Flux 0 or π in the attractive Hubbard model on a chain with triangles and four sites per cell

Spin-½ electrons move on an infinite one-dimensional lattice with sites A, B, C and D in each cell. Each cell's bonds, with the far end's cell offset in brackets, are of five types:
  α: A–B, B–D
  β: A–C, C–D
  γ: A–D
  δ: B–C
  ζ: A–C(1), D–C(1)
Coordination numbers are 4 for A and D, 3 for B, and 5 for C.

  H = −Σ_bonds t T_ij + Σ_sites U d_i,

with T_ij = Σ_σ (c†_iσ c_jσ + h.c.), n_i = n_i↑ + n_i↓ and d_i = n_i↑ n_i↓. Here t = 1 and U = −1. In a second model t has the opposite sign on A–D, in every cell. Which has the lower ground-state energy per site e, at n = 1/4, 1/2, 1, 5/4 and 3/2 electrons per site?

Bounds are rounded outwards (lower ones down, upper ones up). Gaps come from the printed numbers.

Only the product of signs around a ring matters. The mean diagonal element of the k-th power of the matrix −t_ij sums closed walks of k steps. For k = 2 to 5 it is 4, −7.5, 39 and −120 in the first model, and 4, 1.5, 31 and 20 in the second, so rings of three sites tell them apart.

Lower bounds come from Anderson's argument. In a symmetry-averaged state equivalent terms have equal means, so one cell of H − μ Σ n_i has the same mean as any cluster operator h with the same total coefficient for each type of term. That mean is at least the lowest level of h over all particle numbers, or the sum of these if several clusters share h. The equivalent sites are A ~ D. In the second model the symmetries may change signs of c, so within a type a hopping on a reversed bond counts with a minus sign. The coefficients are optimized on the sites A0 B0 C0 D0 (I) and A0 B0 D0 C1 (II), and then on A0 B0 C0 D0 A1 B1 C1 D1, there with T_ij and S_i·S_j allowed on further pairs (S_i the spin at i), in 7 s a point. Sites are named by position, so B1 is site B of cell 1. Upper bounds are from matrix-product states of bond dimension up to 56. The gap between the two is given relative to the energy that the upper bound gains over uncorrelated sites, filled at random so as to minimize just the on-site terms.

For the first model at n = 1, with sites numbered from 1 as listed, the coefficients on four sites, at μ = 0.44, round to
  h on I = −1.79(T_12 + T_24)/2 − 2(T_13 + T_34)/2 − 0.83 T_14 − T_23 − 0.93(d_1 + d_4)/2 − d_2 − 0.18 d_3 − 1.12(n_1 + n_4)/2 − 0.44 n_2 − 0.94 n_3.
  h on II = −0.21(T_12 + T_23)/2 − 0.17 T_13 − 2(T_14 + T_34)/2 − 1.07(d_1 + d_3)/2 − 0.82 d_4 + 0.24(n_1 + n_3)/2 + 0.5 n_4.
With 0, 1, 2, … electrons the lowest levels are about 0.00, −3.46, −7.04, −6.89, −7.201, −7.07, −7.199, −7.08, −7.11 on I; 0.00, −1.23, −2.704, −2.703, −2.702, −2.700, −2.698, −1.39, −0.41 on II. The proved minima give e ≥ [−7.2015 − 2.7040 + 0.44 × 4]/4 ≥ −2.037. A separate certificate, not shown, has less rounded coefficients, and its own minima over all particle numbers give −2.036.

For the second, the coefficients on four sites, at μ = −0.78, round to
  h on I = −0.96(T_12 + T_24)/2 − 2(T_13 + T_34)/2 + 0.13 T_14 − T_23 − 0.64(d_1 + d_4)/2 − 0.8 d_2 − 0.68 d_3 + 0.36(n_1 + n_4)/2 + 0.74 n_2 + 0.36 n_3.
  h on II = −1.04(T_12 + T_23)/2 + 0.87 T_13 − 2(T_14 + T_34)/2 − 1.36(d_1 + d_3)/2 − 0.2 d_2 − 0.32 d_4 + 1.2(n_1 + n_3)/2 + 0.04 n_2 + 0.42 n_4.
The levels are about 0.00, −1.67, −3.53, −3.54, −3.705, −2.65, −2.01, −0.49, 0.80 on I; 0.00, −0.80, −1.74, −2.12, −2.850, −2.78, −2.848, −0.62, 1.44 on II. The proved minima give e ≥ [−3.7055 − 2.8500 − 0.78 × 4]/4 ≥ −2.419.

The table's other lower bounds, including all those on 8 sites, come from separate certificates that are not shown. Unless stated otherwise, what follows uses the better lower bound in each row.
n | model | lower bound, 4 sites | lower bound, 8 sites | upper bound | uncorrelated sites | gap
1/4 | first | −1.061 | −1.044 | −0.978 | −0.125 | 7.7%
1/4 | second | −0.852 | −0.833 | −0.770 | −0.125 | 9.8%
1/2 | first | −2.122 | −1.747 | −1.694 | −0.250 | 3.7%
1/2 | second | −1.704 | −1.350 | −1.309 | −0.250 | 3.9%
1 | first | −2.036 | −1.765 | −1.749 | −0.500 | 1.3%
1 | second | −2.419 | −2.056 | −2.010 | −0.500 | 3.0%
5/4 | first | −1.922 | −1.667 | −1.645 | −0.625 | 2.2%
5/4 | second | −2.363 | −2.047 | −2.017 | −0.625 | 2.2%
3/2 | first | −1.806 | −1.562 | −1.541 | −0.750 | 2.7%
3/2 | second | −2.306 | −1.999 | −1.984 | −0.750 | 1.2%

The second energy minus the first lies, at
  n = 1/4: between −0.833 + 0.978 = 0.145 and −0.770 + 1.044 = 0.274, so the first model is lower.
  n = 1/2: between −1.350 + 1.694 = 0.344 and −1.309 + 1.747 = 0.438, so the first model is lower.
  n = 1: between −2.056 + 1.749 = −0.307 and −2.010 + 1.765 = −0.245, so the second model is lower.
  n = 5/4: between −2.047 + 1.645 = −0.402 and −2.017 + 1.667 = −0.35, so the second model is lower.
  n = 3/2: between −1.999 + 1.541 = −0.458 and −1.984 + 1.562 = −0.422, so the second model is lower.
The 4-site bounds already decide n = 1/4, 5/4 and 3/2. By continuity the two energies cross between n = 1/2 and 1.